Moment hierarchy for the spin-1/2 XYZ model in a field on the doubled simple cubic lattice, J = (1, 1), η = 0.8, Δ = −0.3, h = 1.5

Spins 1/2 with Pauli matrices X, Y, Z sit on the infinite doubled simple cubic lattice (two copies, or layers, joined site by site). Its 3D cell has two sites (A1, A2), and A1(1,0,0) is A1 shifted by (1,0,0) cells. Each cell's seven bonds form two symmetry classes:
class 1, J₁ = 1: A1–A1(1,0,0), A1–A1(0,1,0), A1–A1(0,0,1), A2–A2(1,0,0), A2–A2(0,1,0), A2–A2(0,0,1) (in a layer, making separate nets)
class 2, J₂ = 1: A1–A2 (rungs, making dimers)
H = Σ J (XᵢXⱼ + η YᵢYⱼ + Δ ZᵢZⱼ) − h Σ Zᵢ counts each bond once, with η = 0.8, Δ = −0.3 and h = 1.5. Bound the ground-state energy per site, e.

Bounds and proved ranges are rounded outwards (lower ends down, upper ends up). Gaps and percentages come from the printed numbers.

Let x₁, x₂ be the means of ⟨XX⟩ over each class, y₁, y₂ those of ⟨YY⟩ over each class, z₁, z₂ those of ⟨ZZ⟩ over each class and m that of ⟨Z⟩ over the sites. Then e = 3x₁ + 0.5 x₂ + 2.4 y₁ + 0.4 y₂ − 0.9 z₁ − 0.15 z₂ − 1.5 m. Let each bond take the field (3/14)|J| from each end. One bond splits into blocks with ZZ = −1 and 1, with levels −1.5, 2.1, −0.3 ± √(0.2² + (3/7)²). Term by term, e ≥ −(7/2) × 1.5 = −5.2500.

Any state bounds e from above. These repeat a unit along the given cell vectors, perhaps with commuting or disjoint gates on top, so that interval arithmetic can evaluate them on the infinite lattice.
optimized unit | repeated by | e ≤
four unentangled spins | (1,1,0) (1,0,1) (0,1,1) | −3.7295
four spins with 14 commuting gates exp(−iθSᶻSᶻ), one a bond, in local axes | (1,1,0) (1,0,1) (0,1,1) | −3.7569
one 16-site cluster | (2,0,0) (0,2,0) (0,0,2) | −3.7461
one 16-site cluster joined by four 4-site gates | (2,0,0) (0,2,0) (0,0,2) | −3.7541

The matrix ⟨P†Q⟩ over any list of operators is positive semidefinite in every state. A ground state averaged over symmetries keeps its energy, so entries can be equated under translations and 96 point operations, and many vanish or coincide by spin symmetries and time reversal. Optimizing over the remaining entries, or moments, is a semidefinite program, whose dual certificate is verified in interval arithmetic. The list is centred on A1, with 1 included, and reach is the sum of an operator's sites' distances from the centre, in bonds. For example, with A1, A1(1,0,0), A2, A1(−1,0,0) as sites 0 to 3, the matrix's real part includes
P \ Q | X₀ | X₁ | X₂ | iZ₀Y₂ | iZ₀Y₃
X₀ | 1 | x₁ | x₂ | y₂ | y₁
X₁ | x₁ | 1 | ⟨X₁X₂⟩ | 0 | 0
X₂ | x₂ | ⟨X₁X₂⟩ | 1 | −z₂ | 0
iZ₀Y₂ | y₂ | 0 | −z₂ | 1 | ⟨Y₂Y₃⟩
iZ₀Y₃ | y₁ | 0 | 0 | ⟨Y₂Y₃⟩ | 1

rung | operators added (how many) | moments | e ≥ | relative gap to −3.7569 | seconds
1 | X, Y, Z to reach 1 (24); H's own bond strings to reach 1 (21) | 27 | −3.8555 | 2.6% | <0.1
2 | other Pauli strings on bonds to reach 1 (42) | 33 | −3.8463 | 2.4% | <0.1
3 | products of spins two steps apart to reach 2 (405) | 700 | −3.7677 | 0.29% | 2
4 | X, Y, Z to reach 2 (96); H's own bond strings to reach 3 (147); other Pauli strings on bonds to reach 3 (294) | 2124 | −3.7652 | 0.22% | 15

Starting from rung 3's −3.7677, each group of operators is either dropped or extended by one shell, and the extensions' gains were used to choose rung 4:
operators | e ≥ if dropped | next reach (how many) | moments | e ≥ if extended
X, Y, Z | −3.7708 | 2 (96) | 779 | −3.7673
H's own bond strings | −3.7700 | 3 (147) | 1279 | −3.7665
other Pauli strings on bonds | −3.7712 | 3 (294) | 1423 | −3.7663
products of spins two steps apart | −3.8463 | not run | – | –
Dropping products of spins two steps apart costs most, 0.0786 or 728% of that rung's gap. Of the extensions that were run, that of other Pauli strings on bonds gains most, 0.0014 or 13% of that rung's gap.

Rung 4 raises the −5.2500 found by hand to −3.7652, with a separate certificate that isn't printed. So −3.7652 ≤ e ≤ −3.7569, which is 0.0274 to 0.0357 below the unentangled state's −3.7295. Diagonalizing 16 sites with periods (1,2,0) (1,0,2) (1,−1,−1) gives an uncertified −2.5589, which the upper bound rules out for the infinite lattice. Minimizing and maximizing a mean under rung 3 and e ≤ −3.7569 bounds it too.
symmetry-averaged mean | rung 4, uncertified | best trial state | proved range
x₁ | −0.892 | −0.902 | −0.932 to −0.837
x₂ | −0.892 | −0.902 | −0.932 to −0.835
y₁ | −0.056 | −0.036 | not run
y₂ | −0.056 | −0.036 | not run
z₁ | 0.046 | 0.055 | not run
z₂ | 0.046 | 0.055 | not run
m | 0.292 | 0.295 | 0.225 to 0.358
XX on A1–A1(1,1,0) (2 steps) | 0.893 | not run | 0.838 to 0.933
XX on A1–A2(1,0,0) (2 steps) | 0.893 | not run | 0.836 to 0.933
XX on A1–A1(1,1,1) (3 steps) | −0.893 | not run | −0.937 to −0.830
XX on A1–A2(1,1,0) (3 steps) | −0.893 | not run | not run
XX on A1–A2(1,1,1) (4 steps) | 0.893 | not run | not run

At other values of h, rung 3 and a state with commuting gates, its repeating unit and angles chosen afresh for each row, give these bounds, beside some of the rung's uncertified means:
h | e ≥ | e ≤ | relative gap | m | XX on A1–A1(1,1,0)
0 | −3.5510 | −3.5362 | 0.42% | 0.00 | 0.97
0.5 | −3.5748 | −3.5606 | 0.40% | 0.10 | 0.96
1 | −3.6469 | −3.6341 | 0.35% | 0.19 | 0.94
2 | −3.9388 | −3.9294 | 0.24% | 0.39 | 0.83
2.5 | −4.1611 | −4.1523 | 0.21% | 0.50 | 0.74
3.5 | −4.7606 | −4.7529 | 0.16% | 0.70 | 0.50